Bose–Bose mixture on the square lattice at filling 1/4 + 1/4

Each site of the infinite square lattice holds any number of bosons a and b, with n = n_a + n_b. A site has 4 neighbours.
H = −Σ_⟨ij⟩ K_ij + Σ u_i, with K_ij = a_i†a_j + b_i†b_j + h.c. and u = 15n_a(n_a − 1) + 15n_b(n_b − 1) + 60n_a n_b.
Bound e, the lowest energy per site at mean density ⟨n_a⟩ = 1/4 and ⟨n_b⟩ = 1/4.

Bounds and percentage ranges are rounded outwards (lower ends down, upper ends up). Gaps and other percentages come from the printed numbers.

Anderson's bound writes H as a sum of overlapping cluster Hamiltonians h, each at least its lowest level. Single bonds need no chemical potential here. Each h conserves N = Σ n, so small N can be diagonalized (levels at or near the minimum are rounded down, to certified floors). For the tail of large N, h is bounded by a sum of one-site floors, since ±K_ij ≤ n_i + n_j, and minimizing over the composition gives u ≥ 15n² − 15n.
A bond has h = −K₁₂ + ¼(u₁ + u₂). On |a, b⟩, |ab, 0⟩ (symmetrized) it is [0, −2; −2, 15]. For N = 0…2 the lowest levels, with their (N_a, N_b), are 0, −1.0001 (1, 0), −0.5 (2, 0). For whole n the floor is 3.75n² − 4.75n ≥ 5n − 6 on each end, so h ≥ 5N − 12, which is at least 3 from N = 3 on. So e ≥ 2 × (−1.0001) ≥ −2.001.

For the star of bonds around a site, let h be 0.51u + 0.38n at the centre, plus the mean of 0.49u + 0.35n − 2K over its 4 neighbours. For N = 0…5 the lowest levels, with their (N_a, N_b), are 0, −0.777 (1, 0), −1.014 (2, 0), −1.0135 (3, 0), −0.773 (4, 0), 0.055 (5, 0). For whole n the floor is 7.65n² − 9.27n ≥ 3n − 4.62 on the centre and 1.8375n² − 2.25n ≥ 3n − 3.4125 on each of 4 tips, so h ≥ 3N − 18.27, which is at least −0.27 from N = 6 on. The stars add up to H with u replaced by u + 0.73n, so e ≥ −0.365 − 1.014 ≥ −1.379.

Trial states bound e from above. The best Gutzwiller product of one-site states that was found without phase separation has probabilities P(0), P(1), … ≈ 0.503, 0.494, 0.003, <0.001, … with |⟨a⟩| = 0.39 and |⟨b⟩| = 0.39. From its unrounded amplitudes, on-site energy 0.10428 and hopping −1.20727 give e ≤ −1.102. Products of clusters of 2 sites, holding 1/4 of the bonds, give −1.123. Those of 4 sites, holding 1/2 of the bonds, give −1.147. Separating the species, each at density 1/2, in a cluster product, gives 1/2 × (−1.181) + 1/2 × (−1.181), or e ≤ −1.181.

In the table, a cluster's bonds first have equal weights within a class, each with its share of its ends. Then each u, n_a, n_b and bond gets its own weight. The chemical potential is optimized for every entry. Sectors up to the listed N are certified one by one, on symmetric states, which hold the lowest level by Perron–Frobenius. Gaps from the reweighted bounds to −1.181 are relative to T = 1.32, the size of the hopping energy in the phase-separated state.
clusters | sites | N ≤ | states in the largest sector | e ≥ (equal) | e ≥ (reweighted) | gap | seconds
bonds | 2 | 18 | 50 | −2.001 | −2.001 | 62% | 0.5
pairs of adjacent bonds | 3 | 5 | 32 | −1.534 | −1.533 | 27% | 0.2
4-rings | 4 | 6 | 59 | −1.530 | −1.530 | 26% | 0.1
stars | 5 | 8 | 347 | −1.379 | −1.379 | 15% | 0.9
two 4-rings on one bond | 6 | 9 | 8008 | −1.422 | −1.394 | 16% | 10

For the stars, leaving the weights of n or of u unoptimized gives −1.379 or −1.379. With all weights free, also making equivalent sites agree on every P(n) up to n = 4 adds nothing visible. At the reweighted optimum (−1.379) the 5-site cluster has N = 2 and 3 with weights 0.50 and 0.50. Thus −1.379 ≤ e ≤ −1.181, and the Gutzwiller bound is too high by 5.9% to 21% of T.

With the hopping scaled by s, using reweighted stars:
s | e ≥ | Gutzwiller e ≤
1/4 | −0.318 | −0.256
1/2 | −0.655 | −0.525
3/4 | −1.009 | −0.807
5/4 | −1.763 | −1.411
3/2 | −2.159 | −1.732
2 | −2.982 | −2.409
As e is concave in s, the true hopping energy at s = 1 is at least (−2.982 + 1.181)/1 = −1.801 and at most (−1.181 + 0.318)/0.75 < −1.150.